Entropy of a four-colour vertex model on the square lattice

Each edge of the infinite square lattice has one of the colours a, b, c, d. Counting the distinct colours on its four edges, a vertex has Boltzmann weight 1 with three colours; and is otherwise forbidden. Bound κ = lim Z^(1/N), where Z sums these weights on a rectangle of N vertices, with the outgoing edges free. The entropy per vertex is ln κ.

Bounds are rounded outwards (lower ones down, upper ones up). Gaps and percentages come from the printed numbers.

Let λₙ and μₙ be the growth factors of Z per row on an open strip and on a cylinder, with rows of n vertices. Building Z column by column instead uses a matrix S that is symmetric, because the weights are mirror symmetric. Rayleigh's principle for S, with half of a strip as trial vector, gives κ^(n−m) ≥ λₙ/λₘ for even m < n, and tr Sⁿ gives κⁿ ≤ μₙ for even n (Calkin–Wilf).

Each growth factor is the top eigenvalue of a transfer matrix T, in which a row stands for the n edges that lead to the next. Rows equivalent under spatial symmetry or any permutation of the states form one class. Entry (i, j) sums the weights of all rows of class j that can follow one of class i. Rows that are forbidden, or that nothing can follow, are left out.

With no vertices a row is one free edge, so λ₀ = 4.
Strip of 1, on a alone: λ₁ = 36.
Strip of 2, on aa, ab: T = [90 246; 82 238], so λ₂ = 164 + 4√1603 ≈ 324.15.
Cylinder of 2, joined both ways round, on aa, ab: T = [36 54; 18 64], so μ₂ = 50 + 4√73 ≈ 84.176.
Strip of 3, on aaa, aab, aba, abc: T = [222 1212 576 1110; 202 1164 532 1094; 192 1064 542 1034; 185 1094 517 1052] maps (22, 21, 20, 20) to (64056, 61408, 58088, 58424), so 58088/20 ≤ λ₃ ≤ 61408/21. Numerically, λ₃ ≈ 2918.7.
Cylinder of 3, on aaa, aab, abc: T = [48 450 300; 50 416 268; 50 402 250] has the characteristic factor x² − 716x − 7836, so μ₃ = 358 + 40√85 ≈ 726.78.
Cylinder of 4, on aaaa, aaab, aabb, aabc, abab, abac, abcd: T = [168 1464 828 2688 354 1284 672; 122 1380 664 2576 304 1202 602; 138 1328 764 2576 292 1196 644; 112 1288 644 2540 278 1150 586; 118 1216 584 2224 312 1132 544; 107 1202 598 2300 283 1152 560; 112 1204 644 2344 272 1120 578] maps (56, 51, 52, 49, 46, 46, 47) to (365772, 335534, 340124, 323138, 299960, 303420, 307218), so 299960/46 ≤ μ₄ ≤ 303420/46. Numerically, μ₄ ≈ 6576.7.

Each eigenvalue lies between a Rayleigh quotient and the largest ratio (Tv)ᵢ/vᵢ of a positive vector (Collatz–Wielandt), and what follows uses those enclosures unrounded, or the exact values. The table takes the best m, and gives the least gap so far in ln κ over the entropy, Δ ≈ 2.20 per vertex. The time at n = 5 includes finding μ₅.
n | m | κ ≥ | κ ≤ | gap/Δ | time
1 | 0 | 9.0000 | – | – | <0.01 s
2 | 0 | 9.0020 | 9.1748 | 0.86% | <0.01 s
3 | 2 | 9.0042 | – | 0.85% | <0.01 s
4 | 2 | 9.0042 | 9.0054 | 0.0061% | 0.01 s
5 | 4 | 9.0042 | – | 0.0061% | 0.07 s
6 | 4 | 9.004201 | 9.004214 | 6.6×10⁻⁵% | 0.2 s
7 | 6 | 9.004201 | – | 6.6×10⁻⁵% | 0.2 s
8 | 6 | 9.00420166 | 9.00420181 | 7.6×10⁻⁷% | 5 s
9 | 8 | 9.00420166 | – | 7.6×10⁻⁷% | 5 s

Parity matters here: μ₃^(1/3) = 8.991 is below κ.

Altogether 9.00420166 ≤ κ ≤ 9.00420181, so 2.197691319 ≤ ln κ ≤ 2.197691337. Averaging each vertex weight independently, like Pauling, gives κ ≈ 16 × 144/256 = 9.0000, whose logarithm lies 0.021% of Δ below the lower bound.